Building Bazley's bound for ¹A′, ³A′ and ³A″ in Li₂He⁶⁺ (isosceles triangle with apex angle 90°, R = 1 bohr)

Two electrons move in the continuum around fixed nuclei: Li(1) and He are each a distance R from Li(2), at an angle of 90°, where R = 1. In atomic units Ĥ = h₁ + h₂ + 1/r₁₂, with h = −∇²/2 − 3/r_Li(1) − 3/r_Li(2) − 2/r_He. Energies omit the nuclear repulsion, 6/1 + 9/1 + 6/1.414 ≈ 19.243. The point group is Cs, with Li(1) at (0.67, 0, 0), Li(2) at (−0.26, −0.37, 0) and He at (−0.63, 0.56, 0). In each of the sectors ¹A′ (totally symmetric), ³A′ and ³A″ (transforming like z), the levels are E₀ ≤ E₁ ≤ …, with each multiplet counted once. Which configurations carry the lower bound on E₀?

Bounds are rounded outwards (lower ones down, upper ones up). Gaps and percentages come from the printed numbers.

The states of h below −2.51 are counted by the eigenvalues above 1 of its Birman–Schwinger kernel. Expanding that in 1518 Sturmians, with a bound on the rest, shows that eigenvalue number 14 is at most 0.962, so there are only 13: 9×a′ + 4×a″. Gaussian orbitals |i⟩ approximate those, and 8×a′ + 3×a″ more, marked °, allow for correlation. Bounds on their residuals prove h ≥ Σ eᵢ|i⟩⟨i| − 2.51(1 − P), where P projects on all 24. These are the main ones used below, with their radius about the centre of charge, their mean inverse distance from each kind of centre (which shows where they sit) and their e:

orbital | √⟨r²⟩ | ⟨1/r_Li(1)⟩ | ⟨1/r_Li(2)⟩ | ⟨1/r_He⟩ | e
1a′ | 0.663 | 1.71 | 2.37 | 1.02 | −10.059
2a′ | 0.830 | 2.48 | 1.72 | 0.90 | −8.019
3a′ | 0.983 | 0.82 | 1.33 | 2.08 | −6.407
1a″ | 1.10 | 0.97 | 1.08 | 0.84 | −5.023
4a′ | 1.4 | 0.90 | 1.01 | 0.86 | −4.307
6a′ | 1.4 | 0.94 | 0.86 | 0.84 | −3.787
2a″ | 1.5 | 0.82 | 0.75 | 0.74 | −3.351
7a′ | 1.8 | 0.80 | 0.79 | 0.61 | −3.263
4a″ | 2.3 | 0.55 | 0.59 | 0.51 | −2.613
10a′° | 1.5 | 1.02 | 1.23 | 1.04 | −2.165
11a′° | 1.4 | 1.49 | 1.42 | 0.91 | −1.740
5a″° | 1.5 | 1.17 | 0.92 | 0.86 | −1.432
16a′° | 1.6 | 1.79 | 1.09 | 0.74 | −1.123
7a″° | 1.7 | 0.95 | 1.20 | 0.74 | −0.866

Without repulsion a configuration has its bare energy, the sum of its e. A state with an electron outside P is only known to lie above −10.059 − 2.51 = −12.569, a ceiling on every bound from these orbitals. Bazley's projection restores part of the repulsion: by Cauchy–Schwarz, 1/r₁₂ is at least the operator that is (Q r₁₂ Q)⁻¹ on a set Q of configurations and 0 elsewhere, so that replacement lowers every level. A bound is set either by an eigenvalue of the matrix inside Q or by something left outside. Q starts from the lowest configuration. Each later step adds the lowest one outside if that holds the bound down, and otherwise the one that gains most at that step. The first few give a certificate: with their bare energies D on a diagonal and a rounded matrix M ≥ Q r₁₂ Q, completing squares in D + M⁻¹ − x leaves as many negative ones as there are eigenvalues below x. That is done with the exact M⁻¹ and shown rounded, without terms under 0.0005, and rounding M and x can leave it a little below the table's row for the same configurations. The conclusions use each table's last row, and not these short certificates.

¹A′ has 17·18/2 (a′⊗a′) + 7·8/2 (a″⊗a″) = 181 configurations. From above, 256 correlated Gaussians give −18.6216, which leaves 1.4964 to recover from bare (1a′)².

added to Q | its bare energy | bound set by | E₀ ≥ | recovered
(1a′)² | −10.059 − 10.059 = −20.118 | Q's matrix | −18.903 | 81.2%
(2a′)² | −8.019 − 8.019 = −16.038 | Q's matrix | −18.850 | 84.7%
1a′ 4a′ | −10.059 − 4.307 = −14.366 | Q's matrix | −18.827 | 86.3%
1a′ 10a′° | −10.059 − 2.165 = −12.224 | Q's matrix | −18.811 | 87.3%
1a′ 3a′ | −10.059 − 6.407 = −16.466 | Q's matrix | −18.801 | 88.0%
(3a′)² | −6.407 − 6.407 = −12.814 | Q's matrix | −18.794 | 88.5%
1a′ 6a′ | −10.059 − 3.787 = −13.846 | Q's matrix | −18.787 | 88.9%
all 181 |  | Q's matrix | −18.699 | 94.8%

For the first three, with x = −18.828:

rows of M | rows of M⁻¹, to four decimals | diagonal of D + M⁻¹ − x
0.823  −0.213  −0.165 | 1.3137  0.2737  0.1388 | 0.0237
−0.213  0.970  0.103 | 0.2737  1.0963  −0.0499 | 3.8863
−0.165  0.103  1.359 | 0.1388  −0.0499  0.7565 | 5.2185

The quadratic form is about 5.218(v₃ + 0.027v₁ − 0.010v₂)² + 3.886(v₂ + 0.071v₁)² + 0.0006v₁². Outside Q nothing is below 1a′ 2a′ at −18.078, so E₀ ≥ −18.828, against the table's −18.827.

³A′ has 17·16/2 (a′⊗a′) + 7·6/2 (a″⊗a″) = 157 configurations. From above, 256 correlated Gaussians give −17.1168, which leaves 0.9612 to recover from bare 1a′ 2a′.

added to Q | its bare energy | bound set by | E₀ ≥ | recovered
1a′ 2a′ | −10.059 − 8.019 = −18.078 | Q's matrix | −17.216 | 89.7%
2a′ 4a′ | −8.019 − 4.307 = −12.326 | Q's matrix | −17.202 | 91.1%
2a′ 10a′° | −8.019 − 2.165 = −10.184 | Q's matrix | −17.193 | 92.1%
2a′ 6a′ | −8.019 − 3.787 = −11.806 | Q's matrix | −17.184 | 93.0%
1a′ 7a′ | −10.059 − 3.263 = −13.322 | Q's matrix | −17.179 | 93.5%
1a′ 16a′° | −10.059 − 1.123 = −11.182 | Q's matrix | −17.173 | 94.2%
2a′ 11a′° | −8.019 − 1.740 = −9.759 | Q's matrix | −17.170 | 94.5%
all 157 |  | Q's matrix | −17.138 | 97.8%

For the first three, with x = −17.194:

rows of M | rows of M⁻¹, to four decimals | diagonal of D + M⁻¹ − x
1.160  −0.177  −0.105 | 0.8890  0.1233  0.0898 | 0.0050
−0.177  1.530  −0.348 | 0.1233  0.7067  0.1706 | 5.5747
−0.105  −0.348  1.517 | 0.0898  0.1706  0.7046 | 7.7146

The quadratic form is about 7.715(v₃ + 0.012v₁ + 0.022v₂)² + 5.571(v₂ + 0.022v₁)² + 0.0013v₁². Outside Q nothing is below 1a′ 3a′ at −16.466, so E₀ ≥ −17.194, against the table's −17.193.

³A″ has 17·7 (a′⊗a″) = 119 configurations. From above, 256 correlated Gaussians give −14.1813, which leaves 0.9007 to recover from bare 1a′ 1a″.

added to Q | its bare energy | bound set by | E₀ ≥ | recovered
1a′ 1a″ | −10.059 − 5.023 = −15.082 | Q's matrix | −14.285 | 88.5%
1a′ 4a″ | −10.059 − 2.613 = −12.672 | Q's matrix | −14.268 | 90.4%
1a′ 7a″° | −10.059 − 0.866 = −10.925 | Q's matrix | −14.255 | 91.8%
2a′ 2a″ | −8.019 − 3.351 = −11.370 | Q's matrix | −14.248 | 92.6%
1a″ 4a′ | −5.023 − 4.307 = −9.330 | Q's matrix | −14.242 | 93.3%
1a″ 10a′° | −5.023 − 2.165 = −7.188 | Q's matrix | −14.238 | 93.7%
2a′ 5a″° | −8.019 − 1.432 = −9.451 | Q's matrix | −14.235 | 94.0%
all 119 |  | Q's matrix | −14.200 | 97.9%

For the first three, with x = −14.256:

rows of M | rows of M⁻¹, to four decimals | diagonal of D + M⁻¹ − x
1.254  −0.266  −0.134 | 0.8382  0.1315  0.1199 | 0.0122
−0.266  2.217  −0.572 | 0.1315  0.5187  0.2010 | 2.1027
−0.134  −0.572  1.564 | 0.1199  0.2010  0.7232 | 4.0542

The quadratic form is about 4.054(v₃ + 0.030v₁ + 0.050v₂)² + 2.093(v₂ + 0.060v₁)² + 0.0011v₁². Outside Q nothing is below 1a′ 2a″ at −13.410, so E₀ ≥ −14.256, against the table's −14.255.

Taking out of the full Q every configuration with an orbital of one symmetry lowers the bounds by:

orbitals | ¹A′ | ³A′ | ³A″
a′ | 1.419 (to bare (1a′)²) | 0.940 (to bare 1a′ 2a′) | 0.882 (to bare 1a′ 1a″)
a″ | 0.018 | 0.003 | 0.882 (to bare 1a′ 1a″)

The full bounds took 14 s. In the vector that attains each (uncertified), the slack comes from the projected repulsion and from replacing h by e. Those two parts reach from the unrounded bound up to that vector's own true energy, and so need not add up to the gap to the Gaussians' upper bound. That gap is also given relative to the ionization energy (the ion's ground energy, from a separate trial function, less this level's upper bound: −10.056 + 18.621 = 8.565 for ¹A′, −10.056 + 17.116 = 7.060 for ³A′, −10.056 + 14.181 = 4.125 for ³A″).

sector | leading weights | true − projected repulsion | ⟨h₁ + h₂⟩ − bare | gap
¹A′ | (1a′)² 0.982, (2a′)² 0.0080, 1a′ 2a′ 0.0029 | 1.4232 − 1.3442 = 0.0790 | 0.0076 | 0.0774 (0.90%)
³A′ | 1a′ 2a′ 0.997, 2a′ 4a′ 0.00049 | 0.9393 − 0.9268 = 0.0125 | 0.0089 | 0.0212 (0.30%)
³A″ | 1a′ 1a″ 0.991, 1a′ 4a″ 0.0045, 1a′ 7a″° 0.00087 | 0.8712 − 0.8565 = 0.0147 | 0.0061 | 0.0187 (0.45%)